Ground-state bootstrap of a circuit of four Josephson junctions on three islands

Superconducting islands 1, 2 and 3 and the ground, 0, are joined by the junctions 1–2, 2–0, 2–3 (flux phase π) and 3–0. A junction of the default area, 1, has capacitance C and Josephson energy 10, in units of e²/2C. A further capacitance C joins 1–0. H = 4nᵀc⁻¹n + V, where c is the capacitance matrix in units of C, nⱼ = −i ∂/∂φⱼ counts Cooper pairs, with no cut-off, and
  V = −10 cos φ₂ − 10 cos φ₃ − 10 cos(φ₁ − φ₂) + 10 cos(φ₂ − φ₃).
Bound the ground energy E₀ on both sides.

Bounds, including derived ones, are rounded outwards (lower ones down, upper ones up). Gaps and growth factors come from the printed numbers.

Here c = [2, −1, 0; −1, 3, −1; 0, −1, 2], so the charging energy is 2.5n₁² + 2n₁n₂ + n₁n₃ + 2n₂² + 2n₂n₃ + 2.5n₃². The ground state is invariant under (φ₁, φ₂, φ₃) → (−φ₁, −φ₂, −φ₃). For an angle θ, write i[H, θ] = 2κm with [θ, m] = i, and V′ = i[m, V]. The stationarity of m sin tθ is the recursion 2κt⟨m cos tθ m⟩ = ⟨V′ sin tθ⟩ − ½κt³⟨cos tθ⟩. For instance, at t = 1:
  θ = φ₁ − φ₂: κ = 2.5, m = 0.6n₁ − 0.4n₂ − 0.2n₃, V′ = −4 sin φ₂ − 2 sin φ₃ + 10 sin(φ₁ − φ₂) + 2 sin(φ₂ − φ₃)
    ⟨m cos θ m⟩ = 1 + 0.4⟨cos φ₁⟩ − 0.2⟨cos(φ₁ − φ₃)⟩ − 0.25⟨cos(φ₁ − φ₂)⟩ + 0.2⟨cos(φ₁ − φ₂ + φ₃)⟩ − 0.2⟨cos(φ₁ − φ₂ − φ₃)⟩ − 0.4⟨cos(φ₁ − 2φ₂)⟩ − ⟨cos(2φ₁ − 2φ₂)⟩ + 0.2⟨cos(φ₁ − 2φ₂ + φ₃)⟩
  θ = φ₂: κ = 2, m = 0.5n₁ + n₂ + 0.5n₃, V′ = 10 sin φ₂ + 5 sin φ₃ − 5 sin(φ₁ − φ₂) − 5 sin(φ₂ − φ₃)
    ⟨m cos θ m⟩ = 1.25 + 0.625⟨cos φ₁⟩ − 0.25⟨cos φ₂⟩ − 0.625⟨cos φ₃⟩ − 1.25⟨cos 2φ₂⟩ − 0.625⟨cos(φ₂ + φ₃)⟩ + 0.625⟨cos(φ₂ − φ₃)⟩ − 0.625⟨cos(φ₁ − 2φ₂)⟩ + 0.625⟨cos(2φ₂ − φ₃)⟩

For a real periodic F, H is the local energy ε = (H exp F)/exp F plus a positive form in the operators ∂ⱼ − ∂ⱼF. Take
  F = 1.2 cos φ₂ + 1.1 cos φ₃ + 1.1 cos(φ₁ − φ₂) − 1.1 cos(φ₂ − φ₃)
  ∂₁F = −1.1 sin(φ₁ − φ₂)
  ∂₂F = −1.2 sin φ₂ + 1.1 sin(φ₁ − φ₂) + 1.1 sin(φ₂ − φ₃)
  ∂₃F = −1.1 sin φ₃ − 1.1 sin(φ₂ − φ₃)
  ε = −5.9775 − 1.32 cos φ₁ − 5.785 cos φ₂ − 5.93 cos φ₃ + 0.605 cos(φ₁ − φ₃) − 7.25 cos(φ₁ − φ₂) + 1.44 cos 2φ₂ + 1.32 cos(φ₂ + φ₃) + 5.93 cos(φ₂ − φ₃) + 1.5125 cos 2φ₃ − 0.605 cos(φ₁ − φ₂ + φ₃) + 0.605 cos(φ₁ − φ₂ − φ₃) + 1.32 cos(φ₁ − 2φ₂) − 1.32 cos(2φ₂ − φ₃) − 1.815 cos(φ₂ − 2φ₃) + 1.5125 cos(2φ₁ − 2φ₂) − 0.605 cos(φ₁ − 2φ₂ + φ₃) + 1.5125 cos(2φ₂ − 2φ₃)
A sum of squares proves ε ≥ −18.4, so E₀ ≥ −18.4.

At level L, an operator O combines products of up to L of V's exponentials, and of up to L − 1 with one nⱼ. Every state has ⟨O†O⟩ ≥ 0, and the ground state is stationary and has ⟨O†[H, O]⟩ ≥ 0 too. The least and greatest ⟨H⟩ that they allow bound E₀, by exactly checked semidefinite duals. The gap is from the lower bound to the best trial energy, relative to the zero-point energy, E₀ − min V ≈ 8.48.

L | operators | lower, from ⟨O†O⟩ alone | lower | upper | gap | seconds
1 | 12 | −18.31 | −17.83 | none | 0.16 | 0.1
2 | 62 | −16.69 | −16.562 | −14.43 | 0.0055 | 6

Trial states give E₀ ≤ −14.37 (a product state) and E₀ ≤ −16.515 (all |nⱼ| ≤ 9). With constraints left out at level 2:

restriction | lower | distance from the best trial energy grows by
no exponential multiplies an nⱼ | −16.79 | ×5.9
⟨O†[H, O]⟩ ≥ 0 only at level 1, stationarity kept | −16.69 | ×3.7
no product of two exponentials | −16.78 | ×5.6
no new operator uses φ₂ | −16.69 | ×3.7
no new operator uses φ₂ − φ₃ | −16.71 | ×4.1

The constraints bound other means too. The last two columns are uncertified.

mean of | certified at level 2, with ⟨H⟩ ≤ the trial energy | an optimum of ⟨O†O⟩ ≥ 0 at level 1 | product state
cos(φ₁ − φ₂) | [0.817, 0.828] | 0.83 | 0.71
cos φ₂ | [0.40, 0.52] | 0.47 | 0.56
cos(φ₂ − φ₃) | [−0.43, −0.28] | −0.41 | −0.21
cos φ₃ | [0.28, 0.43] | 0.41 | 0.44
n₁² | [0.658, 0.698] | 0.57 | 0.59
n₁n₂ | [−0.574, −0.530] | −0.46 | 0 within 10⁻⁴
n₃² | [0.45, 0.64] | 0.45 | 0.56

O = −sin φ₂ + 0.7 sin φ₃ − 0.1 sin(φ₁ − φ₂) − 0.7 sin(φ₂ − φ₃) has zero mean, ⟨O[H, O]⟩ ≤ 1.931 and ⟨O²⟩ ≥ 2.613, so E₁ − E₀ ≤ 0.739 (diagonalization gives 0.431). With a flux phase of 0 on junction 2–3 instead, level 2 and a trial state put E₀ in [−28.7722, −28.7662], lower by at least 12.2. The harmonic approximation min V + ½Σω, with min V ≈ −25 and ω ≈ 4.47, 6.32, 7.75, gives −15.73, which is provably too high.